Three-index conditions on a few orbitals: nitrosomethane (CH₃NO), (8e, 8o)

The model geometry is Cs, with these bond lengths in Å: C–N 1.44; N–O 1.21; C–H1, C–H2 1.09; C–H3 1.09. Angles: O–N–C 117°, H3–C–N 114°, H1–C–N 107°. Dihedrals: H1–C–N–O −123°, H3–C–N–O 0°. H is the Coulomb Hamiltonian of 8 electrons in the 8 natural orbitals of a ¹A′ CASSCF/def2-SVP solution, with 8 inner orbitals (8 a′) kept full. This finite model is defined by its integrals in double precision, and its lower bounds say nothing about the continuum.

Orbitals (Cs labels; main atomic weights):
1 (a′): σ(C–H); C 2s 35%, H1/H2 1s 29%, H3 1s 17%
2 (a″): σ(C–H1, C–H2); C 2p 56%, H1/H2 1s 41%
3 (a′): σ(C–H3); C 2p 55%, H3 1s 27%
4 (a″): π(N–O); O 2p 58%, N 2p 40%
5 (a″): π*(N–O); N 2p 55%, O 2p 42%
6 (a″): σ*(C–H1, C–H2); H1/H2 1s 53%, C 2p 37%
7 (a′): σ*(C–H3); C 2p 37%, H3 1s 30%
8 (a′): σ*(C–H); C 2s 36%, H1/H2 1s 28%, H3 1s 22%

The determinant Φ with occupations |22220000⟩ lies at −168.6900 hartree. E is H's lowest singlet eigenvalue, in millihartree (mEh) from there, and −E will be called the correlation energy. On which orbitals must T1 and T2′ be imposed to mend the DQG lower bound?

Energy bounds are rounded outwards (lower ones down, upper ones up). The gaps and percentages that follow come from the printed numbers.

⟨H⟩ is linear in the one- and two-electron density matrices (the moments), so its minimum under conditions that every state obeys is a lower bound, here certified in interval arithmetic. The minimizing moments are called the optimum. With annihilators a, occupations n = a†a and their total N, ⟨B†B⟩ ≥ 0 for any linear combination B of monomials aa (D), a†a† (Q) or a†a (G). For aaa (T1) or a†aa (T2), the three-electron terms cancel in ⟨B†B + BB†⟩ ≥ 0. T2′ is ⟨B†B + CC†⟩ ≥ 0, where C is of type a†aa and B adds single annihilators to it. The moments are spin-invariant, and obey the sum rules ⟨X(N − 8)⟩ = ⟨XS_z⟩ = 0 for X = 1 or a†a.

Full CI (900 ¹A′ functions) gives a state Ψ with the leading weights |22220000⟩ 0.915, |22202000⟩ 0.057, |12120011⟩ 0.0048, |11220101⟩ 0.0041, |20220200⟩ 0.0037, |21120110⟩ 0.0035 and occupations 1.984, 1.980, 1.979, 1.882, 0.118, 0.019, 0.019, 0.019. Ψ proves E ≤ −106.7962 and is numerically exact, so a lower bound's gap to that is its own slack. DQG gives E ≥ −111.89 in 0.7 s, a gap of 5.0938 mEh, or 4.8% of the correlation energy.

Restricted to k orbitals, T1 and T2′ are matrices with one row for each operator, or k(2k² − k + 1) spin-adapted rows. The DQG optimum, with (uncertified) occupations 1.981, 1.977, 1.978, 1.882, 0.119, 0.022, 0.022, 0.019, violates them by over 10⁻⁵ on 8 of the 28 pairs, 46 of the 56 triples and 70 of the 70 quadruples of orbitals. An eigenvalue is the least value of a condition's mean square over B with coefficients of norm 1. Each line below adds the conditions on one of the most violated sets to DQG, or on all sets of a size at once, as separate matrices.
orbitals | rows | lowest eigenvalue | E ≥ | DQG gap closed
{4,8} | 14 | −0.00068 | −111.89 | 0%
{1,4} | 14 | −0.00043 | −111.89 | 0%
{4,5,8} | 48 | −0.0058 | −111.88 | 0.2%
{2,4,5} | 48 | −0.0055 | −111.60 | 5.7%
{3,4,5} | 48 | −0.0023 | −111.88 | 0.2%
{2,4,5,8} | 116 | −0.010 | −111.58 | 6.1%
{3,4,5,8} | 116 | −0.0086 | −111.87 | 0.4%
{4,5,6,8} | 116 | −0.0067 | −111.79 | 2.0%
{2,3,4,5} | 116 | −0.0067 | −111.59 | 5.9%
all pairs | 392 | – | −111.89 | 0%
all triples | 2688 | – | −111.50 | 7.7%
all quadruples | 8120 | – | −110.42 | 29%

Now grow the best of those quadruples, 2 [σ(C–H1, C–H2)], 4 [π(N–O)], 5 [π*(N–O)] and 8 [σ*(C–H)], by adding each time the orbital that exposes the lowest eigenvalue. The DQG optimum violates T1 on the set. Take B₁ = a₈↑a₅↓a₅↑ and B₂ = a₈↑a₄↓a₄↑ (braces are anticommutators).
rounded mean of | Ψ | DQG
{B₁†, B₁} = n₅↑n₅↓n₈↑ + (1−n₅↑)(1−n₅↓)(1−n₈↑) = 1 − n₅↑ − n₅↓ − n₈↑ + n₅↑n₅↓ + n₅↑n₈↑ + n₅↓n₈↑ | 0.9326 | 0.9440
{B₂†, B₂} = n₄↑n₄↓n₈↑ + (1−n₄↑)(1−n₄↓)(1−n₈↑) | 0.0666 | 0.0554
{B₁†, B₂} = [n₈↑ + (1−n₈↑)]a†₅↑a†₅↓a₄↓a₄↑ = a†₅↑a†₅↓a₄↓a₄↑ | −0.2342 | −0.2342
In the last column the cross term's size exceeds the Cauchy–Schwarz limit √(0.9440×0.0554) = 0.2287. For B = B₁ + 4B₂, ⟨B†B + BB†⟩ = 0.9440 + 16×0.0554 − 8×0.2342 = −0.0432, against 0.1246 in Ψ.
The DQG optimum violates T2′ on the set. Take B₁ = a†₄↑a₈↑a₅↑ and B₂ = a†₅↓a₈↑a₄↓.
rounded mean of | Ψ | DQG
{B₁†, B₁} = (1−n₄↑)n₅↑n₈↑ + n₄↑(1−n₅↑)(1−n₈↑) = n₄↑ − n₄↑n₅↑ − n₄↑n₈↑ + n₅↑n₈↑ | 0.9327 | 0.9434
{B₂†, B₂} = n₄↓(1−n₅↓)n₈↑ + (1−n₄↓)n₅↓(1−n₈↑) | 0.0667 | 0.0552
{B₁†, B₂} = [n₈↑ + (1−n₈↑)]a†₅↑a†₅↓a₄↓a₄↑ = a†₅↑a†₅↓a₄↓a₄↑ | −0.2342 | −0.2342
In the last column the cross term's size exceeds the Cauchy–Schwarz limit √(0.9434×0.0552) = 0.2282. For B = B₁ + 4B₂, ⟨B†B + BB†⟩ = 0.9434 + 16×0.0552 − 8×0.2342 = −0.0470, against 0.1263 in Ψ. With 116 rows on {2,4,5,8} (0.8 s), E ≥ −111.58: 6.1% of the DQG gap is closed.

Adding orbital 1, 3, 6 or 7 would expose an eigenvalue of −0.0022, −0.0026, −0.0023 or −0.0022, so 3 [σ(C–H3)] is next. The previous optimum violates T1 on the enlarged set. For B = a₅↓a₄↑a₃↑, {B†, B} = n₃↑n₄↑n₅↓ + (1−n₃↑)(1−n₄↑)(1−n₅↓) = 1 − n₃↑ − n₄↑ − n₅↓ + n₃↑n₄↑ + n₃↑n₅↓ + n₄↑n₅↓ has the mean 0.0003 in Ψ, but −0.0004 in that optimum.
The previous optimum violates T2′ on the enlarged set. Take B₁ = a†₅↓a₄↓a₄↑, B₂ = n₃↑a₅↑, B₃ = n₄↓a₅↑ and B₄ = a₅↑, with {B₁†, B₂} = 0.
rounded mean of | Ψ | optimum
{B₁†, B₁} = n₄↑n₄↓(1−n₅↓) + (1−n₄↑)(1−n₄↓)n₅↓ = n₅↓ + n₄↑n₄↓ − n₄↑n₅↓ − n₄↓n₅↓ | 0.99903 | 0.99887
{B₂†, B₂} = n₃↑n₅↑ + n₃↑(1−n₅↑) | 0.98961 | 0.98882
{B₃†, B₃} = n₄↓n₅↑ + n₄↓(1−n₅↑) | 0.94123 | 0.94087
B₄†B₄ = n₅↑ | 0.05879 | 0.05931
{B₁†, B₃} = −a†₄↓a₅↑a₄↓a†₄↑a†₄↓a₅↓ = −a†₄↑a†₄↓a₅↓a₅↑ | 0.23424 | 0.23442
B₁†B₄ = a†₄↑a†₄↓a₅↓a₅↑ | −0.23424 | −0.23442
{B₂†, B₃} = n₃↑n₄↓n₅↑ + n₃↑n₄↓(1−n₅↑) = n₃↑n₄↓ | 0.93153 | 0.93272
B₂†B₄ = n₃↑n₅↑ | 0.05808 | 0.05568
B₃†B₄ = n₄↓n₅↑ | 0.00036 | 0.00044
For B = 8B₁ + 9B₂ − 11B₃ + 23B₄ and C = 8B₁ + 9B₂ − 11B₃, the last column gives ⟨B†B + CC†⟩ = 64×0.99887 + 81×0.98882 + 121×0.94087 + 529×0.05931 − 176×0.23442 − 368×0.23442 − 198×0.93272 + 414×0.05568 − 506×0.00044 = −0.13180, against 1.07853 in Ψ. With 230 rows on {2,3,4,5,8} (1.1 s), E ≥ −111.53: 7.1% of the DQG gap is closed.

Adding orbital 1, 6 or 7 would expose an eigenvalue of −0.0034, −0.0026 or −0.0015, so 1 [σ(C–H)] is next. The previous optimum violates T1 on the enlarged set. Take B₁ = a₈↓a₄↑a₂↑, B₂ = a₅↓a₄↑a₁↑ and B₃ = a₅↑a₄↑a₁↓.
rounded mean of | Ψ | optimum
{B₁†, B₁} = n₂↑n₄↑n₈↓ + (1−n₂↑)(1−n₄↑)(1−n₈↓) = 1 − n₂↑ − n₄↑ − n₈↓ + n₂↑n₄↑ + n₂↑n₈↓ + n₄↑n₈↓ | 0.00697 | 0.00643
{B₂†, B₂} = n₁↑n₄↑n₅↓ + (1−n₁↑)(1−n₄↑)(1−n₅↓) | 0.00036 | 0.00030
{B₃†, B₃} = n₁↓n₄↑n₅↑ + (1−n₁↓)(1−n₄↑)(1−n₅↑) | 0.00031 | 0.00008
{B₁†, B₂} = [n₄↑ + (1−n₄↑)]a†₂↑a†₈↓a₅↓a₁↑ = a†₂↑a†₈↓a₅↓a₁↑ | 0.00035 | 0.00128
{B₁†, B₃} = [n₄↑ + (1−n₄↑)]a†₂↑a†₈↓a₅↑a₁↓ = a†₂↑a†₈↓a₅↑a₁↓ | −0.00018 | −0.00086
{B₂†, B₃} = [n₄↑ + (1−n₄↑)]a†₁↑a†₅↓a₅↑a₁↓ = a†₁↑a†₅↓a₅↑a₁↓ | −0.00007 | 0.00014
For B = B₁ − 2B₂ + 2B₃, the last column gives ⟨B†B + BB†⟩ = 0.00643 + 4×0.00030 + 4×0.00008 − 4×0.00128 − 4×0.00086 − 8×0.00014 = −0.00173, against 0.00809 in Ψ.
The previous optimum violates T2′ on the enlarged set. Take B₁ = a†₁↑a₅↑a₂↑ and B₂ = a†₁↑a₅↑a₄↑.
rounded mean of | Ψ | optimum
{B₁†, B₁} = (1−n₁↑)n₂↑n₅↑ + n₁↑(1−n₂↑)(1−n₅↑) = n₁↑ − n₁↑n₂↑ − n₁↑n₅↑ + n₂↑n₅↑ | 0.00970 | 0.01015
{B₂†, B₂} = (1−n₁↑)n₄↑n₅↑ + n₁↑(1−n₄↑)(1−n₅↑) | 0.00031 | 0.00028
{B₁†, B₂} = [(1−n₁↑)n₅↑ − n₁↑(1−n₅↑)]a†₂↑a₄↑ = −(n₁↑ − n₅↑)a†₂↑a₄↑ | −0.00133 | −0.00209
In the last column the cross term's size exceeds the Cauchy–Schwarz limit √(0.01015×0.00028) = 0.00169. For B = B₁ + 4B₂, ⟨B†B + BB†⟩ = 0.01015 + 16×0.00028 − 8×0.00209 = −0.00209, against 0.00402 in Ψ. With 402 rows on {1,2,3,4,5,8} (1.9 s), E ≥ −111.29: 12% of the DQG gap is closed.

Adding orbital 6 or 7 would expose an eigenvalue of −0.0033 or −0.0027, so 6 [σ*(C–H1, C–H2)] is next. With 644 rows on {1,2,3,4,5,6,8} (3.2 s), E ≥ −109.68: 43% of the DQG gap is closed.

Orbital 7 [σ*(C–H3)] comes last. With 968 rows on {1,2,3,4,5,6,7,8} (7.9 s), E ≥ −106.8937: 98% of the DQG gap is closed, and 0.0975 mEh (0.091% of the correlation energy) is left.

Leaving one orbital out loses part of the full gain, from DQG to T1 and T2′ on all orbitals:
orbital | occupation in Ψ | E ≥ | share of the full gain lost
1 [σ(C–H)] | 1.984 | −109.91 | 60%
2 [σ(C–H1, C–H2)] | 1.980 | −109.93 | 61%
3 [σ(C–H3)] | 1.979 | −109.71 | 56%
4 [π(N–O)] | 1.882 | −108.153 | 25%
5 [π*(N–O)] | 0.118 | −108.387 | 30%
6 [σ*(C–H1, C–H2)] | 0.019 | −109.83 | 59%
7 [σ*(C–H3)] | 0.019 | −109.68 | 56%
8 [σ*(C–H)] | 0.019 | −109.95 | 61%